Stability against breakup of charges (+1, +3, −1, −3) of masses (2, 1, 1, 1) in a plane

Four point charges move in a continuous plane, with H = Σ pᵢ²/2mᵢ + Σᵢ<ⱼ qᵢqⱼ/rᵢⱼ and ħ = 1. Particles 1 to 4 have charges +1, +3, −1, −3 and masses 2, 1, 1, 1. E is the bottom of the spectrum, at zero total momentum. Labels such as 13 name groups of particles. Is there a bound state, and by how much?

All bounds are rounded outwards (lower ones down, upper ones up). Percentages come from the printed numbers and, except the first trial function's, are rounded down.

By the HVZ theorem the continuum starts at the lowest breakup into two fragments. A trial energy proves binding only against lower bounds on those. A fragment with no attraction counts as 0, and a pair with attraction −g/r and ν = 1/mᵢ + 1/mⱼ has −2g²/ν. Triples are bounded below by a verified local energy (Barta) or by their pairs. Upper bounds come from Gaussians or from their own breakups. Rounded outwards:
13: g = 1, ν = 1.5, energy [−1.334, −1.333]
14: g = 3, ν = 1.5, energy −12
23: g = 3, ν = 2, energy −9
24: g = 9, ν = 2, energy −81
123: [−9.014, −9.000], not shown to be below its pair 23
124: [−81.248, −81.000], not shown to be below its pair 24
134: [−12.022, −12.000], not shown to be below its pair 14
234: [−81.343, −81.000], not shown to be below its pair 24

The breakups are:
fragments | their charges | energy
13 + 24 | 0, 0 | [−82.334, −82.333]
234 + 1 | −1, +1 | [−81.343, −81.000]
124 + 3 | +1, −1 | [−81.248, −81.000]
14 + 23 | −2, +2 | −21
134 + 2 | −3, +3 | [−12.022, −12.000]
123 + 4 | +3, −3 | [−9.014, −9.000]
12 + 34 | +4, −4 | 0
The lowest is 13 + 24.

A first trial function is exp(−Σ aᵢⱼrᵢⱼ²), with a₁₃ = 0.68, a₁₄ = 0.042, a₂₃ = 0.024, a₂₄ = 32 and the rest zero. Its kinetic energy is Σaν ≈ (0.68 × 1.5 + 0.042 × 1.5 + 0.024 × 2 + 32 × 2) ≈ 65.1. Each ⟨1/r⟩ is √(2π/Ω), where Ω is the pair's resistance in a network of conductances aᵢⱼ: Ω₁₂ = 15.35, Ω₁₃ = 1.438, Ω₁₄ = 15.35, Ω₂₃ = 15.75, Ω₂₄ = 0.03124, Ω₃₄ = 15.74. The potential energy is 3 × 0.6398 − 2.090 − 3 × 0.6398 − 3 × 0.6316 − 9 × 14.18 + 3 × 0.6318 ≈ −129.7. The total, about −64.6, is 22% short of −82.334.

Sums of such Gaussians, with every aᵢⱼ locally optimized as a random search adds terms, under a growing cap on their widths, give in ball arithmetic the upper bounds U. Margins are relative, and rounded down.
Gaussians | U | margin below −82.334 | seconds
1 | −64.6 | −21.6% | 0.09
3 | −80.9 | −1.75% | 0.3
8 | −82.1 | −0.285% | 0.7
20 | −82.278 | −0.0681% | 1.6
60 | −82.331 | −0.00365% | 3.3
200 | −82.347 | 0.0157% | 11

U first passes −82.334 with 200 Gaussians. The system is bound, by at least 0.0130. A separate splitting of H into triples gives E ≥ −83.28, so the binding energy is at most 0.947.

In the last trial state (⟨1/r⟩ is rounded so as to raise the energy, and ⟨r⟩ is uncertified):
pairs | qᵢqⱼ | ⟨1/r⟩ | ⟨r⟩ | ⟨r⟩ of the pair alone
12 | +3 | 0.76333 | 3.14 | –
13 | −1 | 2.6752 | 0.745 | 0.750
14 | −3 | 0.80388 | 3.14 | 0.250
23 | −3 | 0.73890 | 3.18 | 0.333
24 | −9 | 17.980 | 0.111 | 0.111
34 | +3 | 0.71394 | 3.18 | –